The ground state's angular momentum in a quantum disc in a uniform field

The Hamiltonian H = (−i∇ − A)² − 16r² acts on the continuum disc r < 1, with ψ = 0 at r = 1. The field is B = 2, so A_φ = r. Which angular factor e^(imφ) has the lowest level E, and what is E?

Bounds are rounded outwards (lower ones down, upper ones up). Gaps come from the printed numbers.

The enclosed flux is Φ = r² quanta, and sector m has the potential (m − Φ)²/r² − 16r². Since 0 ≤ Φ ≤ 1, any m < 0 or m > 1 has a higher potential everywhere than the nearer of those two, and can't be lowest. Put x = r² and write the radial function as r^|m| f(x). For f > 0 obeying the boundary conditions, a sector's lowest level lies within the range of Hf/f (Barta). When its numerator and denominator are expanded in x^j(1 − x)^(n − j), with n the larger degree, Hf/f is a weighted mean of the ratios of their coefficients. Numerical solutions suggest separating the sectors at 5.

m = 0: Hf = −4x f″ − 4f′ − 15x f.
  f = (1 − x)(5 − x²), f′ = −5 − 2x + 3x²,
  Hf/f = (20 − 39x + 15x³)/(5 − x²).
The ratios are 20/5 ≈ 4.00, 21/15 ≈ 1.40, −18/14 ≈ −1.29, −4/4 ≈ −1.00, all below 5.

m = 1: Hf = −4x f″ − 8f′ − (2 + 15x)f.
  f = (1 − x)(3 − x²), f′ = −3 − 2x + 3x²,
  Hf/f = (18 + 3x + 2x² + 15x³)/(3 − x²).
The ratios are 18/3 ≈ 6.00, 57/9 ≈ 6.33, 62/8 ≈ 7.75, 38/2 ≈ 19.00, all above 5.

So the ground state has m = 0. Polynomials fitted to flatten Hf/f about the numerical energies, checked exactly, for it and for m = 1, which lies about 5.25 higher:
degree | E ≥ | E ≤ | m = 1 level ≥ | ≤ | E's gap/splitting | seconds
3 | 1.5 | 3.1 | 6.5 | 9.6 | 0.30 | 0.01
4 | 1.95 | 2.43 | 7.412 | 7.494 | 0.091 | 0.01
6 | 2.2093 | 2.2135 | 7.46307 | 7.46344 | 8.0e-4 | 0.02
8 | 2.211346 | 2.211368 | 7.4632541 | 7.4632556 | 4.2e-6 | 0.03

The candidate sectors' lowest levels are about 2.211 (m = 0) and 7.463 (m = 1). The commutator bound H ≥ B − 16r² gives only −14.

The lowest sector as B is scaled:
factor | m | lower | upper
0.3 | 0 | 1.9740 | 1.9741
0.55 | 0 | 2.0296 | 2.0297
0.85 | 0 | 2.1392 | 2.1393
1 | 0 | 2.2113 | 2.2114
1.1 | 0 | 2.2657 | 2.2658